Temple's bound with a proved gap for a 12-site piece of the triangular lattice in the Hubbard model

The sites, with one orbital each, lie on a triangular grid:

 1   2
   3   4   5   6   7
         8   9  10
              11
            12

The 19 nearest-neighbour bonds are 1–2–…–7, 8–9–10–11–12, 1–3, 2–4, 4–8, 5–8, 5–9, 6–9, 6–10, 7–10 and 9–11. The Hamiltonian is H = −t Σ hᵢⱼ + U Σ nᵢ↑nᵢ↓, where hᵢⱼ = Σσ (c†ᵢσ cⱼσ + h.c.) hops along a bond. Here t = 1 and U = 4, so energies are in units of t.

With four electrons and total spin 0, this finite lattice model has 1,716 multiplets, with energies E₀ ≤ E₁ ≤ …. We bound E₀ from both sides, using only products of the Hamiltonian with vectors.

Bounds are rounded outwards: lower ones (including Temple's ρ) down, and upper ones (the mean energies) up. Differences and percentages come from the printed numbers.

Temple's inequality says that a state with mean energy m and variance σ² gives E₀ ≥ m − σ²/(ρ − m), provided that m < ρ ≤ E₁. It follows from ⟨(H − E₀)(H − ρ)⟩ ≥ 0. A Ritz value for E₁ is an upper bound, so it can't serve as ρ. But the repulsion is positive, so no level Eⱼ falls as U grows, and at U = 0 all are known. The one-electron levels are −3.6388, −2.6697, −1.5678, −1.0726, 0, 0.3154, 0.6782, 1, 1.3378, 1.5756, 1.9137 and 2.1282. Listing their occupations from the lowest up, the free singlets begin:

level | occupations | energy
E₀ | 22 | −12.6170
E₁ | 211 | −11.5151
E₂ | 2101 | −11.0199
E₃ | 121 | −10.5460
E₄ | 202 | −10.4132
E₅ | 1201 | −10.0508

The free E₁ gives ρ = −11.516, but at U = 4 the best trial state has m = −11.519360878, which leaves little room. So start from E₂ ≥ −11.020 and raise U in steps, with the start and the steps planned from the numerical low spectrum up to the final U. Eⱼ ≥ x means that at most j levels lie below x, so finding i of them in a window under x leaves at most j − i below the window, there and at all larger U. Residuals verify each value to 10⁻⁴ (0.01 s in all, without the planning).

U | known | eigenvalues found below that | conclusion
1.35 | E₂ ≥ −11.020 | −11.0291 | E₁ ≥ −11.030

So ρ = −11.030 is valid at U = 4. The trial states are Lanczos vectors grown from the free ground singlet, which has Σ⟨nᵢ↑nᵢ↓⟩ = 0.0174 + 2×0.0590 + 0.0691 + 0.0278 + 0.0388 + 0.0055 + 0.0136 + 0.0635 + 0.0424 + 0.0095 + 0.0001 = 0.4057, and so m ≈ −12.6170 + 4×0.4057. The tridiagonal matrix begins with −10.99, −0.84, 2.66, 1.84, −1.04 on its diagonal and 2.23, 3.09, 7.88, 4.86 beside it. Lehmann's bound is Temple's for the vector of the same Krylov space that makes it highest. Widths are shares of the 0.525 that m gains in all.

Lanczos steps | m ≥ E₀ | σ² | ρ − m | Temple | width | Lehmann | width
0 | −10.994 | 4.98 | −0.036 | no bound | – | no bound | –
1 | −11.463 | 0.405 | 0.433 | −12.40 | 178% | −12.34 | 167%
2 | −11.493 | 0.141 | 0.463 | −11.80 | 58% | −11.72 | 43%
3 | −11.5097 | 0.0439 | 0.4797 | −11.602 | 18% | −11.573 | 12%
4 | −11.5153 | 0.0174 | 0.4853 | −11.552 | 7.0% | −11.538 | 4.3%
6 | −11.51839 | 0.00369 | 0.48839 | −11.5260 | 1.4% | −11.5224 | 0.76%
8 | −11.51911 | 0.00113 | 0.48911 | −11.5215 | 0.46% | −11.52009 | 0.19%
10 | −11.519325 | 0.000239 | 0.489325 | −11.51982 | 0.094% | −11.51955 | 0.043%
12 | −11.5193576 | 0.000022 | 0.4893576 | −11.519403 | 0.0086% | −11.519387 | 0.0056%
15 | −11.519360878 | 0.00000055 | 0.489360878 | −11.519363 | 0.00040% | −11.519362 | 0.00021%

Taking E₀ ≈ −11.519360878, after two steps the upper bound is off by 0.026 and Temple's by 0.28. The inequality allows the admixed states to sit at ρ, 0.489 above E₀, while their typical excitation energy σ²/(m − E₀) is 0.141/0.026 ≈ 5.4. The numerical E₁ ≈ −10.434 in place of ρ would narrow Temple's last bracket by a factor of 2.22. Temple's last bound is −11.519363, and Lehmann's best gives −11.519362 ≤ E₀ ≤ −11.519360878. This singlet is nondegenerate, with the next at least 0.489360878 higher.